Moment bounds for a linear bridge between formally t₂g¹ and t₂g⁴ ions

The cluster has eight orbitals and nine electrons, with model parameters in eV:
- ion A: orbitals xz, yz and xy at ε = 1.4, with xz and yz raised by 0.3; U = 5, J = 0.8
- ligand L: orbitals x and y at ε = 0; no interaction
- ion B: orbitals xz, yz and xy at ε = −10.4, with yz raised by 0.3; U = 5, J = 0.8
Each atom has Σ εᵢnᵢ + U Σ nᵢ↑nᵢ↓, plus Kanamori's (U − 5J/2)nᵢnⱼ − 2J Sᵢ·Sⱼ + J(c†ᵢ↑c†ᵢ↓cⱼ↓cⱼ↑ + h.c.) for each pair of its orbitals. The hopping −t Σσ (c†ᵢσ cⱼσ + h.c.) has t = 0.7 for A(xz)–L(x), A(yz)–L(y), B(xz)–L(x) and B(yz)–L(y).

E(S) is this finite model's lowest energy with total spin S, measured from −20.3 eV, the rounded minimum without hopping. Do high-degree operators on single atoms or bilinears between atoms give the better lower bound?

Bounds are rounded outwards (lower ones down, upper ones up). Gaps and percentages come from the printed numbers, and those marked ≤ are rounded up.

Writing n(s) for n electrons with spin s, the interacting atoms have these lowest energies at and near their fillings:
- A: 0(0) at 0; 1(1/2) at 1.4; 2(0) at 7.170; 2(1) at 5.7
- B: 3(1/2) at −20.754; 3(3/2) at −23.1; 4(0) at −20.230; 4(1) at −21.7; 5(1/2) at −17.7

Without hopping, a lowest state has 1(1/2) on A, 4(0) on L and 4(1) on B, at 1.4 − 21.7. With it, numerical eigenvectors give E(1/2) ≤ −0.62802, E(3/2) ≤ −0.63242, E(5/2) ≤ 2.2205 and E(7/2) ≤ 9.4798. For certified lower bounds we minimize ⟨H⟩ over symmetric moments that make ⟨X†Y⟩ positive semidefinite for X and Y in one list for the whole cluster, in a state annihilated by Σnᵢ − 9 and by the total Sᶻ − S and S⁺. The list always has 1, c, c† and the bilinears within each atom.

One route adds the bilinears between atoms, which gives the D, Q and G conditions. The other makes each interacting atom's density matrix positive, and adds the spin-½ parts of its cubic operators c†cc and quintic ones c†c†ccc, with adjoints, in which just one orbital, a hopping one, appears an odd number of times. For example, with A's orbitals numbered in order, the commutator of c₁↑ with that atom's energy is 1.7c₁↑ + 5n₁↓c₁↑ + 2.6n₂↑c₁↑ + 3.4n₂↓c₁↑ − 0.8S⁻₂c₁↓ + 0.8c†₁↓c₂↓c₂↑ + 2.6n₃↑c₁↑ + 3.4n₃↓c₁↑ − 0.8S⁻₃c₁↓ + 0.8c†₁↓c₃↓c₃↑. Sets that were too large or didn't converge for S = 3/2 are left out.

constraints | moments for each S | seconds | E(1/2) ≥ | E(3/2) ≥ | gap/|E(3/2)|
atomic density matrices | 378, 378 | 0.9 | −0.733 | −0.7168 | 13%
those + cubic | 686, 686 | 1.8 | −0.6549 | −0.6342 | 0.28%
those + cubic + quintic | 3498, 3498 | 52 | −0.6504 | −0.63313 | 0.11%
DQG | 678, 678 | 2.5 | −0.6307 | −0.63342 | 0.16%
DQG + atomic density matrices | 798, 798 | 3.0 | −0.6307 | −0.63339 | 0.15%

For the quartet, which hopping takes down to −0.632 eV, both routes end within 1 meV. The trial states put the doublet 4.4 meV above the quartet, and the table proves at least 1.72 meV. These are some uncertified optimal moments for S = 3/2, each rounded on its own, where a hop is Σσ (c†c + h.c.).

mean of | first row | with cubic | DQG | last row | trial state, symmetrized
electrons in A(xz) | 0.093 | 0.042 | 0.041 | 0.041 | 0.041
electrons in A(yz) | 0.093 | 0.042 | 0.041 | 0.041 | 0.041
electrons in A(xy) | 0.979 | 1.000 | 1.000 | 1.000 | 1.000
electrons in L(x) | 1.917 | 1.933 | 1.933 | 1.933 | 1.933
electrons in L(y) | 1.917 | 1.936 | 1.936 | 1.936 | 1.936
electrons in B(xz) | 1.000 | 1.031 | 1.026 | 1.026 | 1.026
electrons in B(yz) | 1.000 | 1.023 | 1.023 | 1.023 | 1.022
electrons in B(xy) | 2.000 | 1.994 | 1.999 | 1.999 | 2.000
spin squared on A | 0.957 | 0.830 | 0.829 | 0.829 | 0.828
spin squared on B | 2.000 | 1.939 | 1.938 | 1.938 | 1.938
hop A(xz)–L(x) | 0.626 | 0.559 | 0.555 | 0.555 | 0.555
hop A(yz)–L(y) | 0.626 | 0.560 | 0.556 | 0.556 | 0.556
hop L(x)–B(xz) | 0.400 | 0.322 | 0.323 | 0.323 | 0.321
hop L(y)–B(yz) | 0.400 | 0.303 | 0.304 | 0.304 | 0.302
spin product of A and B | 0.412 | 0.489 | 0.496 | 0.496 | 0.496

Scaling every hopping changes the comparison as follows.

S | factor | E(S) ≤ | with cubic | gap | DQG | gap
1/2 | 0.25 | −0.041187 | −0.04180 | 1.5% | −0.041223 | 0.087%
1/2 | 0.5 | −0.16303 | −0.1666 | 2.2% | −0.16337 | 0.21%
1/2 | 2 | −2.2489 | −2.441 | 8.5% | −2.2651 | 0.72%
1/2 | 4 | −7.1428 | −8.103 | 13% | −7.2180 | 1.1%
3/2 | 0.25 | −0.041208 | −0.041215 | ≤0.02% | −0.041216 | ≤0.02%
3/2 | 0.5 | −0.16335 | −0.16346 | 0.067% | −0.16346 | 0.067%
3/2 | 2 | −2.2927 | −2.3186 | 1.1% | −2.2983 | 0.24%
3/2 | 4 | −7.3875 | −7.509 | 1.6% | −7.3992 | 0.16%